Where the heavier nuclei go in LiH₄⁶⁺ as a piece of the triangular lattice

Sites 1–5 are fixed in the xy plane at (0,1), (1,0), (1,2), (2,1) and (4,1), with x in units of 0.8 and y in units of 0.8√3. Arrangement I has Li on 1; II has Li on 2; III has Li on 4; IV has Li on 5. The other sites hold protons. An electron in ℝ³ has H = −½Δ − Σ Zᵢ/rᵢ in atomic units, Zᵢ being the 5 charges and rᵢ its distances to them. How do I, II, III and IV rank by the ground energy E, and by E + U with the nuclear repulsion U?

Bounds are rounded outwards (lower ones down, upper ones up). Differences and the percentage come from the printed bounds.

First, each one's point group, its repulsion, and the upper bound from an atomic orbital exp(−Zᵢrᵢ) on the best site:
I (C₂v): U = 12/1.6 + 3/√7.68 + 3/3.2 is in [9.5200, 9.5201]. Site 1 feels the potential 3/1.6 + 1/3.2 ≈ 2.19, and gives E ≤ −6.68.
II (Cs): U = 10/1.6 + 7/√7.68 + 1/3.2 is in [9.0884, 9.0885]. Site 2 feels the potential 2/1.6 + 2/2.77 ≈ 1.97, and gives E ≤ −6.47.
III (C₂v): U = 14/1.6 + 3/√7.68 + 1/3.2 is in [10.1450, 10.1451]. Site 4 feels the potential 4/1.6 ≈ 2.50, and gives E ≤ −6.99.
IV (C₂v): U = 8/1.6 + 7/√7.68 + 3/3.2 is in [8.4634, 8.4635]. Site 5 feels the potential 1/1.6 + 2/2.77 + 1/3.2 ≈ 1.66, and gives E ≤ −6.15.

By Lieb's monotonicity theorem, E can't fall if none of the 10 distances shrinks. No matching of equal nuclei does that for any two of I, II, III and IV.

Write E = −k²/2. Relative to −½Δ + k²/2, each k/rᵢ has the eigenvalue 1/n on the nth shell of Sturmians (hydrogen orbitals with exponent k) about its site. Raising these to 1/(N+1) past shell N can only strengthen the attraction, and dropping them only weaken it, so finite matrices enclose E (Birman–Schwinger). The table has these enclosures, and how many of the 6 pairs they order.
N | I | II | III | IV | by E | by E+U | time
2 | [−9.40, −4.75] | [−9.40, −4.67] | [−9.40, −4.81] | [−9.40, −4.58] | 0 | 0 | 0.1 s
4 | [−7.47, −5.84] | [−7.39, −5.48] | [−7.54, −6.18] | [−7.31, −5.05] | 0 | 0 | 0.1 s
6 | [−7.01, −6.26] | [−6.85, −5.99] | [−7.20, −6.72] | [−6.64, −5.55] | 1 | 1 | 0.2 s
8 | [−6.86, −6.49] | [−6.67, −6.24] | [−7.11, −6.86] | [−6.41, −5.85] | 3 | 4 | 0.6 s
11 | [−6.78, −6.61] | [−6.58, −6.38] | [−7.05, −6.94] | [−6.28, −6.02] | 6 | 6 | 3.1 s

With the best bounds above, the differences in E are I − III in [0.21, 0.37], II − I in [0.10, 0.31] and IV − II in [0.19, 0.43]. So III < I < II < IV. The widest enclosure is 18% of the least difference between III and IV, 0.71. The differences in E + U are II − IV in [0.19, 0.44], I − II in [0.12, 0.34] and III − I in [0.25, 0.42]. So IV < II < I < III.